A donor with three different masses

The masses along x, y and z are 1, 1.25 and 4. In effective atomic units H = ½p_x² + 0.4p_y² + 0.125p_z² − 1/r. Enclose E, the second level with odd parity under x → −x, even parity under y → −y and odd parity under z → −z, in the 3D continuum.

Bounds are rounded outwards (lower ones down, upper ones up), and each ε up to which W ≥ 0 is proved is rounded down. Gaps and percentages come from the printed numbers.

Lowering every inverse mass to 0.25 leaves a Coulomb level with n = 4, so E ≥ −1/(2·0.25·4²) ≥ −0.12500.

To prove E ≥ ε, show that H − ε has at most one negative eigenvalue. For a share t of the kinetic energy, write H − ε = [t(p² + λ²)/2 − 1/r] + W. The bracket is diagonal in the Sturmians, which are Coulomb functions with the common exponent λ and ⟨1/r⟩ = 1. Its entries are tλn − 1, with n = radial nodes + ℓ + 1, so only the first few are negative. W is a sum of squares ‖Xψ‖². Projecting each Xψ on a few Sturmians can only lower it, and leaves a finite matrix (Bazley–Fox).

Take t = 0.25, λ = 0.74 and ε = −0.06846, so that W = 0.375p_x² + 0.275p_y² + 0.00001. Drop the last term, which is positive. Let c₁ to c₈ be ψ's coefficients on (nℓ, abs(m)) = (3d, 1), (4d, 1), (5d, 1), (5g, 3), (5g, 1), (6d, 1), (6g, 3), (6g, 1). The bracket is nonnegative on all others, and on these it gives
  −0.445c₁² − 0.26c₂² − 0.075c₃² − 0.075c₄² − 0.075c₅² + 0.11c₆² + 0.11c₇² + 0.11c₈².
Projected on n ≤ 5, the term in p_x² adds
  0.35150(c₁ + (17√6/114)c₂ − 0.11485c₃ − (25√2/76)c₄ + 0.52749c₅ − (2√14/133)c₆ − (5√5/76)c₇ + 0.16681c₈)²
  + 0.37243(c₂ + (9√14/119)c₃ + (√3/102)c₄ − (√21/238)c₅ − (4√21/119)c₆ − (5√30/68)c₇ + 0.45666c₈)²
  + 0.25185(c₃ + (√42/108)c₄ − (√6/36)c₅ + (√6/4)c₆ + (√105/54)c₇ − (√15/18)c₈)²
  + 0.15417(c₄ + (√10/10)c₇)²
  + 0.15417(c₅ + (√10/10)c₈)²
  + 0.13875(c₆)²
  + 0.13875(c₇)²
  + 0.13875(c₈)².
The term in p_y² adds
  0.084792(c₁ + (2√6/15)c₂ − (√21/21)c₃ + √2 c₄ + (√14/7)c₅ − (√14/35)c₆ + (√5/5)c₇ + (√35/35)c₈)²
  + 0.081400(c₂ − (√21/14)c₆ + (√30/4)c₇ + (√210/28)c₈)².
The sum has the diagonal −0.00871, 0.250, 0.215, 0.326, 0.203, 0.363, 0.511, 0.387. Eliminating c₈ down to c₁ gives the pivots 0.387, 0.509, 0.347, 0.182, 0.292, 0.148, −2.5e-4, 28.0. With only one negative pivot, E ≥ −0.06846.

Now every square is projected on n ≤ N + 1 and ℓ ≤ max ℓ + 1. The upper bound is Rayleigh–Ritz's on n ≤ N, with its own λ, and both are checked in interval arithmetic.
N | max ℓ | functions | λ | t | lower | upper | gap/binding | seconds, given λ
4 | 3 | 2 | 0.7 | 0.25 | −0.068 | −0.0479 | 0.36 | 0.03
5 | 4 | 5 | 0.7 | 0.24 | −0.0630 | −0.0503 | 0.22 | 0.03
7 | 6 | 14 | 0.7 | 0.23 | −0.0577 | −0.0554 | 0.041 | 0.02
9 | 8 | 30 | 0.7 | 0.23 | −0.05677 | −0.05641 | 0.0064 | 0.02
12 | 11 | 70 | 0.8 | 0.17 | −0.056612 | −0.056589 | 4.1e-4 | 0.03
16 | 12 | 154 | 0.8 | 0.17 | −0.0566027 | −0.0566006 | 3.7e-5 | 0.06
22 | 14 | 336 | 1 | 0.11 | −0.056601683 | −0.056601517 | 2.9e-6 | 0.2
30 | 17 | 672 | 1 | 0.11 | −0.056601617 | −0.056601600 | 3.0e-7 | 0.9
The binding energy obeys 0.056601600 ≤ −E ≤ 0.056601617, and relative gaps use its lower end. The earlier lower bounds fall short of the best upper one by 121% (heaviest mass) and 21% (the worked projection).

At N = 16 and ε = −0.0566027, W = 0.415p_x² + 0.315p_y² + 0.04p_z² + 0.0022027. Without the term in p_x², the bound is −0.122; without p_y², the bound is −0.070; without p_z², the bound is −0.0653.

Keeping only the lowest angular momenta, at N = 16 and the same λ, with t searched afresh:
max ℓ | its weight in ψ at N = 30 (uncertified) | lower | upper
2 | 0.8529 | −0.068 | −0.0480
4 | 0.1215 | −0.0596 | −0.0545
6 | 0.0220 | −0.05697 | −0.05620
8 | 0.0032 | −0.056648 | −0.056542
10 | 3.8e-4 | −0.0566069 | −0.0565941

At N = 16 and λ = 0.8, a small t leaves more Sturmians with tλn < 1, and a large t makes W ≥ 0 fail sooner:
t | 1/(tλ) | W ≥ 0 is proved up to ε = | lower
0.02 | 62.5 | −0.00640 | none found
0.04 | 31.3 | −0.01280 | none found
0.09 | 13.9 | −0.02880 | −0.0566037
0.17 | 7.35 | −0.05440 | −0.0566027
0.2 | 6.25 | −0.06400 | −0.06401

The best Ritz function's moments (uncertified) are ⟨1/r⟩ ≈ 0.113, ⟨x²⟩ ≈ 72.9, ⟨y²⟩ ≈ 21.8, ⟨z²⟩ ≈ 51.7, ⟨p_x²⟩ ≈ 0.0537, ⟨p_y²⟩ ≈ 0.0208 and ⟨p_z²⟩ ≈ 0.172.

Other levels, bounded the same way:
sector | level | lower | upper | level − E ≥ | ≤
even in x, even in y, even in z | 1 | −0.812996 | −0.812908 | −0.756395 | −0.756306
even in x, even in y, odd in z | 1 | −0.279484 | −0.279479 | −0.222883 | −0.222877
even in x, odd in y, even in z | 1 | −0.180998 | −0.180996 | −0.124397 | −0.124394
odd in x, even in y, odd in z | 1 | −0.095524 | −0.095523 | −0.038923 | −0.038921

Varying the mass along z:
mass along z | binding at least | at most
1.2 | 0.034859 | 0.034860
2.8 | 0.049304 | 0.049305
4 | 0.056601 | 0.056602
5.6 | 0.064123 | 0.064126